Electrons at fillings 1/5, 2/5 and 3/5 of the n = 3 Landau level, with Rytova–Keldysh screening

Spin-polarized electrons on the infinite plane are confined to the n = 3 Landau level, with ν particles per flux quantum. Lengths are in magnetic lengths ℓ, and energies in e²/ℓ. The sheet is polarizable, with screening length 0.8. The pair potential is v(r) = ∫₀^∞ exp(−z) dz/√(r² + 0.64z²), with transform v̂(k) = 2π/(k(1 + 0.8k)). The level's form factor is F = 1 − (3/2)x + (3/8)x² − (1/48)x³, with x = k². We bound ε, the least interaction energy per particle less the uniform mean field, in this projected model.

Bounds are rounded outwards: lower ones and their terms down, and upper ones (the trial states' energies) up. Gaps and percentages come from the printed numbers.

The guiding centres Rⱼ have a structure factor s = ⟨|Σⱼ exp(ik·Rⱼ)|²⟩/N ≥ 0, averaged over angles and without the mean density's peak. Write x = k² and [f] = ∫s f exp(−x/2) dx. A particle has on average aₘ = 2ν − 2(−1)ᵐ + [Lₘ] ≥ 0 partners of relative angular momentum m, with Laguerre's Lₘ(x). The statistics make aₘ = 0 for even m. Pairs of holes can't be negative in number either, so aₘ ≥ 8 − 4/ν for odd m. With U = (1 − (3/2)x + (3/8)x² − (1/48)x³)² v̂/(4π), ε = ε₀ + [U]/2, where ε₀ = −½∫U exp(−x/2) dx = −0.22774, rounded down. Since s ≥ 0, any W ≤ U has [W] ≤ [U]. A certificate is a W whose moment the constraints bound from below. Interval arithmetic proves each inequality for all x > 0.

Those are the pair constraints. For three-fermion operators O, ⟨O†O + OO†⟩ ≥ 0 gives matrix conditions on the same unknowns. T2 is for a pair with odd m and a hole with angular momentum j about it, up to some m + j. Its diagonal is aₘ/4 + [ψ] ≥ 1, where ψ = 2(i!/(i + l)!) xˡ Lᵢ⁽ˡ⁾(x)² exp(−x/2), i = min(m, j) and l = |m − j|. T1 is for three particles, up to some total angular momentum, and starts with 3a₁ + a₃ ≥ 16 − 16/(3ν).

ν = 1/5.
W = 0.024L₀ + 0.008L₂ + 0.004L₃ + 0.011L₄ + 0.009L₅ + 0.014L₆ + 0.005L₇ = 0.075 − 0.236x + 0.491x²/2 − 0.593x³/6 + 0.441x⁴/24 − 0.198x⁵/120 + 0.049x⁶/720 − 0.005x⁷/5040 ≤ U

x | 0.5 | 0.8 | 2 | 4.1 | 7 | 9.9 | 15
U | 0.05256 | 0.00028 | 0.07372 | 0.00750 | 0.1813 | 0.3267 | 1.742
W | 0.00712 | −0.00028 | 0.03976 | 0.00722 | 0.1292 | 0.3246 | 1.168

So [W] = 0.078 − 0.15ν + 0.004a₃ + 0.009a₅ + 0.005a₇, and ε ≥ −0.22774 + 0.02400 = −0.20374.

ν = 2/5. Use T2 for m = 5 and j = 4, with ψ = (2/5)x(5 − 10x + 5x² − (5/6)x³ + (1/24)x⁴)² exp(−x/2). The optimum with pair constraints alone violates it, with a₅/4 + [ψ] = 0.689.
W = 0.01177L₀ + 0.00726L₂ + 0.00466L₄ + 0.0031675L₅ + 0.00995L₆ + 0.00191L₇ + 0.00371ψ = 0.0387175 − 0.1220675x + 0.256255x²/2 − 0.316165x³/6 + 0.2365975x⁴/24 − 0.1029775x⁵/120 + 0.02332x⁶/720 − 0.00191x⁷/5040 + 0.00371ψ ≤ U

x | 0.5 | 0.8 | 2 | 4.6 | 7 | 10.3 | 15
U | 0.05256 | 0.00028 | 0.07372 | 4×10⁻⁶ | 0.1813 | 0.2881 | 1.742
W | 0.00448 | −0.00011 | 0.01893 | −0.00004 | 0.1441 | 0.2874 | 1.735

So [W] = 0.060835 − 0.077435ν + 0.00224a₅ + 0.00191a₇ + 0.00371(a₅/4 + [ψ] − 1), and ε ≥ −0.22774 + 0.01493 = −0.21281.

ν = 3/5. Use T2 for m = 5 and j = 4, with ψ = (2/5)x(5 − 10x + 5x² − (5/6)x³ + (1/24)x⁴)² exp(−x/2). The optimum with pair constraints alone violates it, with a₅/4 + [ψ] = 0.792.
W = 0.01177L₀ + 0.00726L₂ + 0.00466L₄ + 0.0031675L₅ + 0.00995L₆ + 0.00191L₇ + 0.00371ψ = 0.0387175 − 0.1220675x + 0.256255x²/2 − 0.316165x³/6 + 0.2365975x⁴/24 − 0.1029775x⁵/120 + 0.02332x⁶/720 − 0.00191x⁷/5040 + 0.00371ψ ≤ U

x | 0.5 | 0.8 | 2 | 4.6 | 7 | 10.3 | 15
U | 0.05256 | 0.00028 | 0.07372 | 4×10⁻⁶ | 0.1813 | 0.2881 | 1.742
W | 0.00448 | −0.00011 | 0.01893 | −0.00004 | 0.1441 | 0.2874 | 1.735

So [W] ≥ 0.01990 + 0.00224(a₅ − 4/3) + 0.00191(a₇ − 4/3) + 0.00371(a₅/4 + [ψ] − 1), and ε ≥ −0.22774 + 0.00995 = −0.21779.

Upper bounds come from Hartree–Fock states. Uniform occupation gives νε₀, and each density wave adds its direct energy less its exchange.

State | ν = 1/5 | ν = 2/5 | ν = 3/5
uniform occupation | −0.0455 | −0.0910 | −0.1366
stripes | −0.1699 (period 7.1) | −0.1933 (period 7.1) | −0.2047 (period 7.1)
triangular Wigner crystal | −0.1718 | −0.1830 | −0.1979 (of holes)
triangular crystal of 2-particle bubbles | −0.1845 | −0.1841 | −0.1986 (of holes)
triangular crystal of 3-particle bubbles | −0.1643 | −0.1943 | −0.2055 (of holes)
triangular crystal of 4-particle bubbles | −0.1285 | −0.1957 | −0.2063 (of holes)
triangular crystal of 5-particle bubbles | – | −0.1895 | −0.2022 (of holes)

Optimized lower bounds follow, first from the pair constraints up to a given m, and last with one group of them left out.

Constraints | ν = 1/5 | ν = 2/5 | ν = 3/5 | Time
s ≥ 0 alone | −0.2278 | −0.2278 | −0.2278 | –
m ≤ 1 | −0.2278 | −0.2278 | −0.2278 | 0.05 s
m ≤ 3 | −0.2278 | −0.2278 | −0.2278 | 0.07 s
m ≤ 5 | −0.2278 | −0.2278 | −0.2278 | 0.06 s
m ≤ 7 | −0.2031 | −0.2134 | −0.2182 | 0.1 s
m ≤ 11 | −0.1970 | −0.2129 | −0.2178 | 0.2 s
m ≤ 15 | −0.1970 | −0.2128 | −0.2178 | 0.1 s
m ≤ 19 | −0.1969 | −0.2128 | −0.2178 | 0.2 s
pairs and T1 to 15 | −0.1969 | −0.2103 | −0.2161 | 0.6 s
pairs and T2 to 4 | −0.1969 | −0.2128 | −0.2178 | 0.2 s
pairs and T2 to 10 | −0.1968 | −0.2083 | −0.2148 | 0.9 s
pairs and T1 to 15 and T2 to 16 | −0.1963 | −0.2071 | −0.2140 | 1.7 s
m ≤ 19 without the statistics' zeros | −0.1970 | −0.2129 | −0.2179 | –
m ≤ 19 without aₘ ≥ 0 | −0.2104 | −0.2148 | −0.2178 | –
m ≤ 19 without hole pairs | – | – | −0.2191 | –

With gaps relative to the best trial state's gain over uniform occupation:
At ν = 1/5, −0.1963 ≤ ε ≤ −0.1845 (8.5%); T1 and T2 close 4.8% of the gap that pairs leave.
At ν = 2/5, −0.2071 ≤ ε ≤ −0.1957 (11%); T1 and T2 close 33% of the gap that pairs leave.
At ν = 3/5, −0.2140 ≤ ε ≤ −0.2063 (11%); T1 and T2 close 33% of the gap that pairs leave.

The first amplitudes at the relaxations' optima are uncertified, and 0 means under 0.0005.

m | 1 | 3 | 5 | 7
pseudopotential Vₘ | 0.299 | 0.264 | 0.239 | 0.208
ν = 1/5: aₘ with pair constraints | 0.72 | 0 | 0 | 0
with T1 and T2 | 0.70 | 0 | 0 | 0
in the best trial state | 1.00 | 0.004 | 0.04 | 0.20
ν = 2/5: aₘ with pair constraints | 2.01 | 0.92 | 0 | 0
with T1 and T2 | 1.80 | 0.94 | 0.56 | 0.38
in the best trial state | 1.82 | 1.04 | 0.90 | 1.04
ν = 3/5: aₘ with pair constraints | 2.67 | 1.94 | 1.33 | 1.33
with T1 and T2 | 2.53 | 1.96 | 1.71 | 1.59
in the best trial state | 2.55 | 2.03 | 1.93 | 2.02